H₈⁷⁺ as a cube: a lower bound from the local energy of a combination of Slater functions

An electron moves around these fixed nuclei, with positions (x, y, z) in bohr:
  1: charge 1 at (1.4, 1.4, 1.4)
  2: charge 1 at (−1.4, 1.4, 1.4)
  3: charge 1 at (−1.4, −1.4, 1.4)
  4: charge 1 at (1.4, −1.4, 1.4)
  5: charge 1 at (1.4, 1.4, −1.4)
  6: charge 1 at (−1.4, 1.4, −1.4)
  7: charge 1 at (−1.4, −1.4, −1.4)
  8: charge 1 at (1.4, −1.4, −1.4)
E is the ground-state energy. In atomic units, without the constant repulsion between the nuclei, H = −∇²/2 + V, where V is the sum over the nuclei of −(charge)/(distance from the nucleus). Write Δ for ∇².
A variational calculation with many Gaussians gives E ≈ −2.9581 (computed). The task is to prove a lower bound without a basis set.

Terms that are alike share a coefficient, and are written as sums:
  Σ is over all the nuclei
  Σ_K is over the pairs (1, 2), (1, 4), (1, 5), (2, 3), (2, 6), (3, 4), (3, 7), (4, 8), (5, 6), (5, 8), (6, 7) and (7, 8), 2.8 apart
  Σ_L is over the pairs (1, 3), (1, 6), (1, 8), (2, 4), (2, 5), (2, 7), (3, 6), (3, 8), (4, 5), (4, 7), (5, 7) and (6, 8), 4.0 apart
  Σ_M is over the pairs (1, 7), (2, 8), (3, 5) and (4, 6), 4.8 apart
Inside a sum, a is the electron's distance from the first nucleus and b from the second. So |∇a| = 1 and Δa = 2/a, and c = ∇a·∇b is the cosine of the angle between the directions to the two nuclei. Also r² = x² + y² + z².

For a positive function P, which may have cusps but no kink across a surface, the local energy of φ = P is
  W = Hφ/φ = V − ΔP/(2P).
For any state ψ, integration by parts gives ⟨ψ|H − W|ψ⟩ = ∫|∇ψ − ψ∇φ/φ|²/2 ≥ 0, so E ≥ inf W (Barta's inequality). If P is a linear combination of fixed functions, W ≥ a given bound is one linear constraint on the coefficients for each point, so the best bound comes from linear programs, and needs no integrals. Only a few constraints are active. Adding a multiple of f to P changes W at the rate ((V − W)f − Δf/2)/P. The sum of these rates, weighted by the active constraints' Lagrange multipliers, is the rate at which the best bound starts to change, so it gives the coefficient's sign. The exception is an f that outgrows P far away, as a negative coefficient would then make P negative. Limits are for ε → 0⁺. Where W diverges, the constraint is that its leading coefficient is not negative, and the rates are those of that coefficient. The rates use the printed coefficients. Multipliers and optimized values are only computed. The multipliers add up to 1, apart from those where W diverges, and negligible ones are left out. “Proved” means that P > 0 and W ≥ the bound were verified for all configurations by interval arithmetic on boxes, with 1/r as a coordinate far away, and with each pole bounded through its coefficient. Proved bounds are rounded down, and the gaps and their percentages come from the bounds and E as printed.

Far away, W tends to −k²/2 if P falls off as exp(−kr), so the bound can only approach E if k ≤ √(−2E) ≈ 2.43. Start with equal orbitals on all the nuclei, P = Σ(exp(−2.2a)). At a nucleus, W has a pole with coefficient 2.2/P minus the charge. For one nucleus of each kind:
  nucleus 1: P ≈ 1.007, coefficient 1.185
No pole is negative, and E ≥ −4.82 is proved, which leaves a gap of 1.9 to the computed E. W is lowest at (0, 0, 0), 2.4 from nuclei 1, 2, 3, 4, 5, 6, 7 and 8, which is constraint (1).

Each new term comes from a scan of simple ones, with exponents and constants sized from the variational calculation. Every candidate in turn is added, with all the coefficients roughly optimized, and is set aside if that fails or makes them very large. One of the rest is picked by how close its bound comes to the computed E, with a penalty for a long formula. The other candidates shown are sampled afterwards, favouring those that gain, but leaving out any that beat it or nearly tie. Pairs of the candidates shown are tried too, though some may be skipped. A pair is kept only if it looks clearly better than those tried that include the term picked and have no tiny coefficient. The search also tries dropping a term that it added earlier. These tries are reported only when they are adopted.

Round 1. About 60 candidates are tried for a term βf, including these:
  f = Σ_M(exp(−1.1a − 1.1b)/(a + b)), Δf = Σ_M((−2.2/(a(a + b)) − 2.2/(b(a + b)) + 2.42(1 + c)/(a + b) − 2/(a(a + b)²) − 2/(b(a + b)²) + 4.4(1 + c)/(a + b)² + 4(1 + c)/(a + b)³) exp(−1.1a − 1.1b)).
  f = Σ_L((a² − b²) exp(−4a) + (b² − a²) exp(−4b)), Δf = Σ_L((−24a + 8b²/a + 16a² − 16b² + 16bc) exp(−4a) + (8a²/b − 24b − 16a² + 16ac + 16b²) exp(−4b)).
  f = Σ_M(exp(−1.1a − 1.1b)), Δf = Σ_M((−2.2/a − 2.2/b + 2.42(1 + c)) exp(−1.1a − 1.1b)).
  f = exp(−4√(2 + r²)), Δf = (16r²/(2 + r²) + 4r²/((2 + r²)√(2 + r²)) − 12/√(2 + r²)) exp(−4√(2 + r²)).
  f = Σ_L((a + b) exp(−1.1a − 1.1b)), Δf = Σ_L((2/a − 2.2(a + b)/a + 2/b − 2.2(a + b)/b − 4.4(1 + c) + 2.42(1 + c)(a + b)) exp(−1.1a − 1.1b)). It outgrows P far away, so β ≥ 0.
  f = Σ_K(exp(−2a − 2b)), Δf = Σ_K((−4/a − 4/b + 8 + 8c) exp(−2a − 2b)).
With all the coefficients optimized again:
  f | rate at (1) | best β | bound
  Σ_M(exp(−1.1a − 1.1b)/(a + b)) | 0.27 | 340 | −3.75
  Σ_L((a² − b²) exp(−4a) + (b² − a²) exp(−4b)) | 0.99 | no gain (meaning under about 1% of what is left to gain)
  Σ_M(exp(−1.1a − 1.1b)) | 1.2 | 160 | −3.46
  exp(−4√(2 + r²)) | 0.52 | 11 | −4.52
  Σ_L((a + b) exp(−1.1a − 1.1b)) | 13 | 6.6 | −3.10
  Σ_K(exp(−2a − 2b)) | −0.041 | −3.6 | −4.65
Keep Σ_L((a + b) exp(−1.1a − 1.1b)), so that P = Σ(exp(−2.2a)) + β Σ_L((a + b) exp(−1.1a − 1.1b)).
With β = 6.6, E ≥ −3.102 is proved, which leaves a gap of 0.14.
At the optimum, the active constraints are:
  (1) (0, 0, 0), 2.4 from nuclei 1, 2, 3, 4, 5, 6, 7 and 8: multiplier 0.59
  (2) (2, 2, 2), 1.0 from nucleus 1: multiplier 0.41

Round 2. About 60 candidates are tried for a term γf, including these:
  f = Σ_L(exp(−2a − 2b)), Δf = Σ_L((−4/a − 4/b + 8 + 8c) exp(−2a − 2b)).
  f = Σ_M(ab exp(−1.1a − 1.1b)), Δf = Σ_M((2a/b + 2b/a − 2.2a(2 + c) − 2.2b(2 + c) + 2c + 2.42ab(1 + c)) exp(−1.1a − 1.1b)). It outgrows P far away, so γ ≥ 0.
  f = Σ_L(ab exp(−2a − 2b)), Δf = Σ_L((2a/b + 2b/a − 8a − 8b + 2c + 8ab − 4ac − 4bc + 8abc) exp(−2a − 2b)).
  f = Σ_K((a − b)² exp(−1.1a − 1.1b)), Δf = Σ_K((4(a − b)/a − 2.2(a − b)²/a − 4(a − b)/b − 2.2(a − b)²/b + 4(1 − c) + 2.42(1 + c)(a − b)²) exp(−1.1a − 1.1b)).
  f = Σ_M((a² − b²) exp(−4a) + (b² − a²) exp(−4b)), Δf = Σ_M((−24a + 8b²/a + 16a² − 16b² + 16bc) exp(−4a) + (8a²/b − 24b − 16a² + 16ac + 16b²) exp(−4b)).
  f = Σ_L((a − b)² exp(−1.1a − 1.1b)), Δf = Σ_L((4(a − b)/a − 2.2(a − b)²/a − 4(a − b)/b − 2.2(a − b)²/b + 4(1 − c) + 2.42(1 + c)(a − b)²) exp(−1.1a − 1.1b)).
  f = Σ_L(b exp(−2.2a) + a exp(−2.2b)), Δf = Σ_L((2/b − 4.4b/a + 4.84b − 4.4c) exp(−2.2a) + (2/a − 4.4a/b + 4.84a − 4.4c) exp(−2.2b)).
With all the coefficients optimized again:
  f | rates at (1), (2) | weighted sum | best γ | bound
  Σ_L(exp(−2a − 2b)) | −0.00047, −0.00033 | −0.00041 | −61 | −3.077
  Σ_M(ab exp(−1.1a − 1.1b)) | 0.032, 0.0055 | 0.021 | 1.7 | −3.074
  Σ_L(ab exp(−2a − 2b)) | −0.00091, −0.00069 | −0.00082 | −74 | −3.060
  Σ_K((a − b)² exp(−1.1a − 1.1b)) | −0.041, 0.068 | 0.0037 | 4.4 | −3.100
  Σ_M((a² − b²) exp(−4a) + (b² − a²) exp(−4b)) | 0.010, 3.7 | 1.5 | 0.0085 | −3.093
  Σ_L((a − b)² exp(−1.1a − 1.1b)) | −0.082, −0.029 | −0.060 | −0.27 | −3.083
  Σ_L(b exp(−2.2a) + a exp(−2.2b)) | −0.32, 2.2 | 0.71 | 0.13 | −3.084
Keep Σ_L(ab exp(−2a − 2b)), so that P = Σ(exp(−2.2a)) + β Σ_L((a + b) exp(−1.1a − 1.1b)) + γ Σ_L(ab exp(−2a − 2b)).
With γ = −70 and β = 7, E ≥ −3.061 is proved, which leaves a gap of 0.10.
At the optimum, the active constraints are:
  (1) (0.8, 0.8, 0.8), 1.0 from nucleus 1: multiplier 0.505
  (2) (1.93, 1.93, 1.93), 0.92 from nucleus 1: multiplier 0.49
  (3) (0, 1.1, 0), 2.0 from nuclei 1, 2, 5 and 6: multiplier 0.005

Round 3. About 60 candidates are tried for a term δf, including these:
  f = Σ(exp(−4a)), Δf = Σ((16 − 8/a) exp(−4a)).
  f = Σ(a exp(−6a)), Δf = Σ((2/a − 24 + 36a) exp(−6a)).
  f = Σ_M(exp(−2.2b)/(5 + a) + exp(−2.2a)/(5 + b)), Δf = Σ_M((−4.4/(a(5 + b)) + 4.84/(5 + b) − 2/(b(5 + b)²) + 4.4c/(5 + b)² + 2/(5 + b)³) exp(−2.2a) + (−4.4/(b(5 + a)) + 4.84/(5 + a) − 2/(a(5 + a)²) + 4.4c/(5 + a)² + 2/(5 + a)³) exp(−2.2b)).
  f = Σ_M((a + b) exp(−1.1a − 1.1b)), Δf = Σ_M((2/a − 2.2(a + b)/a + 2/b − 2.2(a + b)/b − 4.4(1 + c) + 2.42(1 + c)(a + b)) exp(−1.1a − 1.1b)).
  f = Σ_K(exp(−2a − 2b)).
  f = Σ_M((a − b)² exp(−1.1a − 1.1b)), Δf = Σ_M((4(a − b)/a − 2.2(a − b)²/a − 4(a − b)/b − 2.2(a − b)²/b + 4(1 − c) + 2.42(1 + c)(a − b)²) exp(−1.1a − 1.1b)).
  f = Σ_L((a − b) exp(−2.2a) + (b − a) exp(−2.2b)), Δf = Σ_L((2/a − 2/b − 8.8 + 4.4b/a + 4.84a − 4.84b + 4.4c) exp(−2.2a) + (−2/a + 2/b − 8.8 + 4.4a/b − 4.84a + 4.84b + 4.4c) exp(−2.2b)).
With all the coefficients optimized again:
  f | rates at (1), (2), (3) | weighted sum | best δ | bound
  Σ(exp(−4a)) | −0.047, −0.19, −0.0056 | −0.12 | −0.31 | −3.034
  Σ(a exp(−6a)) | −0.010, −0.048, −0.00041 | −0.029 | −0.98 | −3.038
  Σ_M(exp(−2.2b)/(5 + a) + exp(−2.2a)/(5 + b)) | −0.0059, 0.0011, −0.0058 | −0.0025 | −4.8 | −3.048
  Σ_M((a + b) exp(−1.1a − 1.1b)) | 0.0087, −0.0059, 0.015 | 0.0016 | 2.1 | −3.058
  Σ_K(exp(−2a − 2b)) | −0.0017, −0.0045, −0.0025 | −0.0031 | −3.7 | −3.052
  Σ_M((a − b)² exp(−1.1a − 1.1b)) | 0.0095, −0.015, −0.022 | −0.0027 | no gain
  Σ_L((a − b) exp(−2.2a) + (b − a) exp(−2.2b)) | 1.0, −1.4, 0.42 | −0.18 | −0.030 | −3.058
Keep Σ(exp(−4a)), so that P = Σ(exp(−2.2a)) + β Σ_L((a + b) exp(−1.1a − 1.1b)) + γ Σ_L(ab exp(−2a − 2b)) + δ Σ(exp(−4a)).
With δ = −0.3, γ = −80 and β = 9, E ≥ −3.036 is proved, which leaves a gap of 0.078.
At the optimum, the active constraints are:
  (1) (0, 0, 0.82), 2.1 from nuclei 1, 2, 3 and 4: multiplier 0.75
  (2) (1.94, 1.94, 1.94), 0.94 from nucleus 1: multiplier 0.25
  (3) (1.4 + ε, 1.4, 1.4), on nucleus 1: the coefficient of 1/ε in W, multiplier 0.034

Round 4. So far k = 2.2. Try other values in P = Σ(exp(−ka)) + β Σ_L((a + b) exp(−0.5ka − 0.5kb)) + γ Σ_L(ab exp(−2a − 2b)) + δ Σ(exp(−4a)), optimizing the coefficients for each:
  k = 1.7: set aside (meaning that the optimization failed, or made a coefficient far larger)
  k = 1.9: set aside
  k = 2.1: −3.046
  k = 2.2: −3.034
  k = 2.4: set aside
So k stays at 2.2.

Round 5. About 60 candidates are tried for a term ηf, including these:
  f = Σ_L(exp(−1.1a − 1.1b)), Δf = Σ_L((−2.2/a − 2.2/b + 2.42(1 + c)) exp(−1.1a − 1.1b)).
  f = Σ(exp(−6a)), Δf = Σ((36 − 12/a) exp(−6a)).
  f = Σ_K(exp(−2.2b)/(2 + a) + exp(−2.2a)/(2 + b)), Δf = Σ_K((−4.4/(a(2 + b)) + 4.84/(2 + b) − 2/(b(2 + b)²) + 4.4c/(2 + b)² + 2/(2 + b)³) exp(−2.2a) + (−4.4/(b(2 + a)) + 4.84/(2 + a) − 2/(a(2 + a)²) + 4.4c/(2 + a)² + 2/(2 + a)³) exp(−2.2b)).
  f = r² exp(−2.2√(10 + r²)), Δf = (6 + 4.84r⁴/(10 + r²) + 2.2r⁴/((10 + r²)√(10 + r²)) − 15.4r²/√(10 + r²)) exp(−2.2√(10 + r²)). It outgrows P far away, so η ≥ 0.
With all the coefficients optimized again:
  f | rates at (1), (2), (3) | weighted sum | best η | bound
  Σ_L(exp(−1.1a − 1.1b)) | 0.00071, −0.0091, −0.0019 | −0.0018 | −3.2 | −3.029
  Σ(exp(−6a)) | −0.00013, −0.080, 2.0 | 0.048 | 0.045 | −3.032
  Σ_K(exp(−2.2b)/(2 + a) + exp(−2.2a)/(2 + b)) | −0.027, −0.013, 0.30 | −0.013 | −0.77 | −3.023
  r² exp(−2.2√(10 + r²)) | −0.00062, 0.00024, −0.00038 | −0.00042 | no gain
Keep Σ_K(exp(−2.2b)/(2 + a) + exp(−2.2a)/(2 + b)), so that P = Σ(exp(−2.2a)) + β Σ_L((a + b) exp(−1.1a − 1.1b)) + γ Σ_L(ab exp(−2a − 2b)) + δ Σ(exp(−4a)) + η Σ_K(exp(−2.2b)/(2 + a) + exp(−2.2a)/(2 + b)).
With η = −0.8, δ = −0.14, γ = −47 and β = 5.6, E ≥ −3.024 is proved, which leaves a gap of 0.066.
At the optimum, the active constraints are:
  (1) (0.89, 0.89, 0.89), 0.88 from nucleus 1: multiplier 0.44
  (2) (0.8, 0, 0), 2.1 from nuclei 1, 4, 5 and 8: multiplier 0.32
  (3) (0, 0, 0), 2.4 from nuclei 1, 2, 3, 4, 5, 6, 7 and 8: multiplier 0.13
  (4) (1.1, 1.7, 1.7), 0.52 from nucleus 1: multiplier 0.11
  (5) (1.4 + ε, 1.4, 1.4), on nucleus 1: the coefficient of 1/ε in W, multiplier 0.031

Round 6. About 50 candidates are tried for a term ζf, including these:
  f = Σ_L((a² − b²) exp(−6a) + (b² − a²) exp(−6b)), Δf = Σ_L((−36a + 12b²/a + 36a² − 36b² + 24bc) exp(−6a) + (12a²/b − 36b − 36a² + 24ac + 36b²) exp(−6b)).
  f = Σ_M(exp(−2a − 2b)), Δf = Σ_M((−4/a − 4/b + 8 + 8c) exp(−2a − 2b)).
  f = Σ_L((a² − b²) exp(−4a) + (b² − a²) exp(−4b)).
  f = Σ_M(exp(−1.1a − 1.1b)/(a + b)).
  f = Σ_M((a + b) exp(−1.1a − 1.1b)).
With all the coefficients optimized again:
  f | rates at (1), (2), (3), (4), (5) | weighted sum | best ζ | bound
  Σ_L((a² − b²) exp(−6a) + (b² − a²) exp(−6b)) | 1.9, 0.0031, 0.00032, 19, −160 | −2.0 | no gain
  Σ_M(exp(−2a − 2b)) | 0.000076, 0.00011, 0.00024, −0.000055, 0.000039 | 0.000095 | 210 | −3.012
  Σ_L((a² − b²) exp(−4a) + (b² − a²) exp(−4b)) | 4.8, 0.10, 0.027, 5.3, −97 | −0.28 | no gain
  Σ_M(exp(−1.1a − 1.1b)/(a + b)) | 0.00061, 0.0014, 0.0023, −0.00069, 0.000020 | 0.00094 | 27 | −3.013
  Σ_M((a + b) exp(−1.1a − 1.1b)) | 0.0052, 0.023, 0.031, −0.016, −0.010 | 0.012 | 2.1 | −3.017
Keep Σ_M(exp(−2a − 2b)), so that P = Σ(exp(−2.2a)) + β Σ_L((a + b) exp(−1.1a − 1.1b)) + γ Σ_L(ab exp(−2a − 2b)) + δ Σ(exp(−4a)) + η Σ_K(exp(−2.2b)/(2 + a) + exp(−2.2a)/(2 + b)) + ζ Σ_M(exp(−2a − 2b)).
With ζ = 200, η = −0.6, δ = −0.19, γ = −46 and β = 5.9, E ≥ −3.014 is proved, which leaves a gap of 0.056.
At the optimum, the active constraints are:
  (1) (1.15, 1.15, 0.51), 0.96 from nucleus 1: multiplier 0.68
  (2) (0.79, 1.62, 1.62), 0.68 from nucleus 1: multiplier 0.18
  (3) (2, 2, 2), 1.0 from nucleus 1: multiplier 0.14
  (4) (1.4 + ε, 1.4, 1.4), on nucleus 1: the coefficient of 1/ε in W, multiplier 0.063

Round 7. About 45 candidates are tried for a term κf, including these:
  f = r² exp(−2.2√(10 + r²)). It outgrows P far away, so κ ≥ 0.
  f = Σ(a exp(−4a)), Δf = Σ((2/a − 16 + 16a) exp(−4a)).
  f = Σ_M(exp(−0.44a − 1.76b) + exp(−1.76a − 0.44b)), Δf = Σ_M((−0.88/a − 3.52/b + 0.1936(17 + 8c)) exp(−0.44a − 1.76b) + (−3.52/a − 0.88/b + 0.1936(17 + 8c)) exp(−1.76a − 0.44b)).
  f = Σ_K(exp(−1.1a − 1.1b)/(a + b)), Δf = Σ_K((−2.2/(a(a + b)) − 2.2/(b(a + b)) + 2.42(1 + c)/(a + b) − 2/(a(a + b)²) − 2/(b(a + b)²) + 4.4(1 + c)/(a + b)² + 4(1 + c)/(a + b)³) exp(−1.1a − 1.1b)).
  f = Σ_K(exp(−0.44a − 1.76b) + exp(−1.76a − 0.44b)), Δf = Σ_K((−0.88/a − 3.52/b + 0.1936(17 + 8c)) exp(−0.44a − 1.76b) + (−3.52/a − 0.88/b + 0.1936(17 + 8c)) exp(−1.76a − 0.44b)).
  f = Σ_M((a − b)² exp(−1.1a − 1.1b)).
  f = Σ_K((a − b) exp(−2.2a) + (b − a) exp(−2.2b)), Δf = Σ_K((2/a − 2/b − 8.8 + 4.4b/a + 4.84a − 4.84b + 4.4c) exp(−2.2a) + (−2/a + 2/b − 8.8 + 4.4a/b − 4.84a + 4.84b + 4.4c) exp(−2.2b)).
With all the coefficients optimized again:
  f | rates at (1), (2), (3), (4) | weighted sum | best κ | bound
  r² exp(−2.2√(10 + r²)) | 0.000066, −0.00010, 0.00048, −0.00057 | 0.000058 | no gain
  Σ(a exp(−4a)) | −0.024, 0.049, −0.047, −0.63 | −0.054 | −0.35 | −3.003
  Σ_M(exp(−0.44a − 1.76b) + exp(−1.76a − 0.44b)) | 0.0018, 0.011, −0.014, 0.053 | 0.0046 | 1.4 | −3.010
  Σ_K(exp(−1.1a − 1.1b)/(a + b)) | 0.0090, 0.018, −0.018, 0.014 | 0.0077 | 1.4 | −3.001
  Σ_K(exp(−0.44a − 1.76b) + exp(−1.76a − 0.44b)) | −0.022, 0.14, −0.025, 0.40 | 0.032 | 0.69 | −3.000
  Σ_M((a − b)² exp(−1.1a − 1.1b)) | 0.016, 0.020, −0.021, 0.035 | 0.014 | 0.11 | −3.011
  Σ_K((a − b) exp(−2.2a) + (b − a) exp(−2.2b)) | 1.0, 0.37, −0.40, −8.2 | 0.17 | 0.031 | −3.007
Keep Σ_K(exp(−0.44a − 1.76b) + exp(−1.76a − 0.44b)), so that P = Σ(exp(−2.2a)) + β Σ_L((a + b) exp(−1.1a − 1.1b)) + γ Σ_L(ab exp(−2a − 2b)) + δ Σ(exp(−4a)) + η Σ_K(exp(−2.2b)/(2 + a) + exp(−2.2a)/(2 + b)) + ζ Σ_M(exp(−2a − 2b)) + κ Σ_K(exp(−0.44a − 1.76b) + exp(−1.76a − 0.44b)).
With κ = 0.7, ζ = 500, η = −1.91, δ = −0.004, γ = 3 and β = 3.2, E ≥ −3.002 is proved, which leaves a gap of 0.044.

In all, P = Σ(exp(−2.2a)) + 3.2 Σ_L((a + b) exp(−1.1a − 1.1b)) + 3 Σ_L(ab exp(−2a − 2b)) − 0.004 Σ(exp(−4a)) − 1.91 Σ_K(exp(−2.2b)/(2 + a) + exp(−2.2a)/(2 + b)) + 500 Σ_M(exp(−2a − 2b)) + 0.7 Σ_K(exp(−0.44a − 1.76b) + exp(−1.76a − 0.44b))
gives E ≥ −3.002. The gap is 1.5% of the binding energy, −E.